Particular solutions in a convex pentagon

The vertices are A(0, 0), B(8, 1), C(8, 4), D(7, 6) and E(0, 2), anticlockwise. Enclose the lowest eigenvalues of the continuum −∇² with hard walls.

Bounds are rounded outwards (lower ones down, upper ones up), and the relative error ε is rounded up.

In polar coordinates about a corner, with θ = 0 on the next side and continuous across the polygon, write [ν] = J_ν(0.935r) sin νθ. If ν is a multiple of 180°/angle, this vanishes on both adjacent sides. The sum u of the terms below solves −∇²u = 0.935²u exactly, and is fitted to be small on the walls. Every fit starts from an accurate finite-element estimate of the level.

corner | angle | terms | r, θ at (5, 2.5) | value there
A | 82.87° | 2.32[2.172] + 1.36[4.344] | 5.590, 19.4° | 0.5709
B | 97.13° | 1.89[1.853] + 0.34[3.707] | 3.354, 63.4° | 0.7615
C | 153.43° | 1.66[1.173] − 0.94[2.346] − 0.45[3.519] | 3.354, 90.0° | 0.8659
D | 86.82° | 0.48[2.073] + 1.9[4.147] | 4.031, 30.5° | 0.5212
E | 119.74° | −0.29[1.503] + 2.63[3.006] − 2.52[4.510] | 5.025, 95.7° | −1.7168

side | u at its midpoint, corner by corner | proved bound on its size along the side
AB | −0.249 + 0.465 − 0.234 = −0.018 | 0.026
BC | −0.1405 − 0.1359 + 0.2791 = 0.0027 | 0.0096
CD | −0.2487 + 0.2108 + 0.0428 = 0.0049 | 0.011
DE | 0.2906 − 0.1345 − 0.1606 = −0.0045 | 0.019
EA | −0.0740 + 0.1536 − 0.0685 = 0.0111 | 0.016

On the disc of radius 1.85 about (5, 2.5), the angular mean of u is 1.003 J₀(0.935r), whose square integrates to 1.003²π×1.85²(J₀² + J₁²), with J₀ = 0.381 and J₁ = 0.579 at the rim. So ‖u‖ ≥ 2.27. Then ε = (wall maximum)√area/‖u‖ ≤ 0.026√29/2.27 ≤ 0.062, and Moler–Payne puts a level between 0.935²/(1 ± ε), in [0.823, 0.933]. It is λ₁, since finite elements prove λ₂ ≥ 1.49. Longer sums, with the wavenumber refitted, give:

terms | relative error ε | lower | upper | time
16 | 0.015 | 0.858 | 0.885 | 0.1 s
24 | 0.0018 | 0.8693 | 0.8725 | 0.2 s
32 | 4.1×10⁻⁵ | 0.870854 | 0.870926 | 0.3 s
40 | 1.7×10⁻⁵ | 0.870875 | 0.870905 | 0.4 s
48 | 1.5×10⁻⁶ | 0.8708886 | 0.8708913 | 0.6 s

With one corner left out and all 32 terms placed at the others, ε is 0.019 without C (ν = 1.173), 0.0031 without E (ν = 1.503), 0.0021 without B (ν = 1.853), 0.00043 without D (ν = 2.073) and 0.00023 without A (ν = 2.172).

Higher levels are enclosed in the same way, and numbered by finite-element bounds on their neighbours.

level | the one before ≤ | the next ≥ | ε, 48 terms | enclosure
2 | 0.871 | 2.25 | 1.8×10⁻⁶ | 1.5067935 to 1.5067990
3 | 1.51 | 2.58 | 9.2×10⁻⁶ | 2.283388 to 2.283431
4 | 2.29 | 3.24 | 2.5×10⁻⁶ | 2.623605 to 2.623620